Bounds on the charge gap of an acyclic C₁₀H₁₂ non-Kekulé diradical in the Hubbard model

The molecule is C₁₀H₁₂, with the SMILES [CH2]C=CC(=CC=C)C([CH2])=C. Its 10 carbons, numbered in that order, have one π orbital each, and the nine bonds are 1–2–…–7, 8–9, 4–8 and 8–10. The Hamiltonian is H = −t Σ hᵢⱼ + U Σ nᵢ↑nᵢ↓, where hᵢⱼ = Σσ (c†ᵢσ cⱼσ + h.c.) hops along a bond. Here t = 1 and U = 2, so energies are in units of t.

E(N) is the lowest energy of this finite lattice model with N π electrons and any spin. We bound Δ = E(11) + E(9) − 2E(10), the model's ionization energy less its electron affinity.

Bounds are rounded outwards (lower ones down, upper ones up). Differences and percentages come from the printed numbers.

The Hückel levels are ±2.1358, ±1.4142 (twice), ±0.6622 and 0 (twice), so 10 free electrons leave an open shell, with two in the two orbitals at 0. The graph is bipartite, so particle–hole symmetry gives E(11) = E(9) + 2.

energy | N = 9 | N = 10 | N = 11 | second difference
free electrons | −11.2528 | −11.2528 | −11.2528 | 0.0000
least interaction energy | 0 | 0 | 2 | 2
best determinant found (upper bounds) | −7.511 | −6.901 | −5.511 | 0.780
Lanczos vector (upper bounds) | −8.134 | −7.459 | −6.134 | 0.650

The Lanczos vectors have spins 1/2, 0 and 1/2. To prove Δ > 0, lower bounds on E(9) and E(11) must add up to more than 2×(−7.459) = −14.918. For each N we minimize ⟨H⟩ over moments for which ⟨A†B⟩ is a positive semidefinite matrix and ⟨A†(Σnᵢ − N)⟩ = 0, averaging over the four permutations of the atoms that preserve H, and verify the dual solution in interval arithmetic. For N = 9 and 11 every multiplet has a member with total Sᶻ = ½, so that is fixed too. Rung 0 draws A and B from 1, cᵢσ, nᵢ, nᵢ↑nᵢ↓, cᵢ↑cᵢ↓ and the spins Sᵢ, and each later rung adds a family, all together with adjoints, spin-rotated images and i ↔ j.

rung | added | most moments | seconds | E(9) ≥ | E(10) ≥ | E(11) ≥ | Δ ≥ | Δ ≤
0 | – | 292 | 0.4 | −11.253 | −11.253 | −9.253 | −5.588 | 8.238
1 | nᵢ↓cᵢ↑ on the 10 atoms | 416 | 0.5 | −8.684 | −8.047 | −6.684 | −0.450 | 1.826
2 | Sᶻᵢcⱼ↑ + S⁻ᵢcⱼ↓ on the 9 bonds | 790 | 1.8 | −8.388 | −7.695 | −6.388 | 0.142 | 1.122
3 | Sᶻᵢcₖ↑ + S⁻ᵢcₖ↓ on the 10 pairs i, k two bonds apart | 1442 | 6.0 | −8.262 | −7.566 | −6.262 | 0.394 | 0.864
4 | nᵢcⱼ↑ on the 9 bonds | 2150 | 25 | −8.232 | −7.558 | −6.232 | 0.454 | 0.848
5 | c†c and cc on all 45 pairs (the D, Q and G conditions) | 4384 | 179 | −8.193 | −7.519 | −6.193 | 0.532 | 0.770

Rung 2 is the first to prove Δ > 0. By the last, 10 electrons are favoured over both 9 and 11 for every chemical potential between −7.459 + 8.193 = 0.734 and −6.193 + 7.459 = 1.266. Rung 5 shows that the determinants' 0.780 is too high. The last brackets on the three energies are 0.059, 0.060 and 0.059 wide, which makes that on Δ 0.238 wide, or 37% of the trial states' |Δ|.

Rung 4 gives these bounds when it is told less about the sector.

rung 4 with | E(9) ≥ | E(10) ≥ | E(11) ≥ | Δ ≥ | Δ ≤
no condition on Sᶻ | −8.246 | −7.558 | −6.246 | 0.426 | 0.848
only ⟨Σnᵢ⟩ = N | −8.246 | −7.558 | −6.246 | 0.426 | 0.848

These are some of the last rung's uncertified moments, with the symmetry-averaged trial states' in brackets.

moment | N = 9 | N = 10 | N = 11
⟨n₁⟩ | 0.858 (0.845) | 1.000 (1.000) | 1.142 (1.155)
⟨n₂⟩ | 0.927 (0.928) | 1.000 (1.000) | 1.073 (1.072)
⟨n₃⟩ | 0.816 (0.793) | 1.000 (1.000) | 1.184 (1.207)
⟨n₄⟩ | 0.907 (0.909) | 1.000 (1.000) | 1.093 (1.091)
⟨n₈⟩ | 0.974 (0.991) | 1.000 (1.000) | 1.026 (1.009)
⟨n₉⟩ | 0.958 (0.984) | 1.000 (1.000) | 1.042 (1.016)
Σ⟨nᵢ↑nᵢ↓⟩ | 1.137 (1.208) | 1.448 (1.497) | 2.137 (2.208)

For other values of U rung 4 gives:

U | E(9) | E(10) | E(11) | Δ ≥ | trial Δ | Δ ≤
1 | [−9.539, −9.510] | [−9.203, −9.151] | [−8.539, −8.510] | 0.224 | 0.282 | 0.386
4 | [−6.505, −6.269] | [−5.281, −5.133] | [−2.505, −2.269] | 1.256 | 1.728 | 2.024
8 | [−4.839, −4.515] | [−3.069, −2.949] | [3.161, 3.485] | 4.220 | 4.868 | 5.108
16 | [−3.683, −3.373] | [−1.591, −1.538] | [12.317, 12.627] | 11.710 | 12.330 | 12.436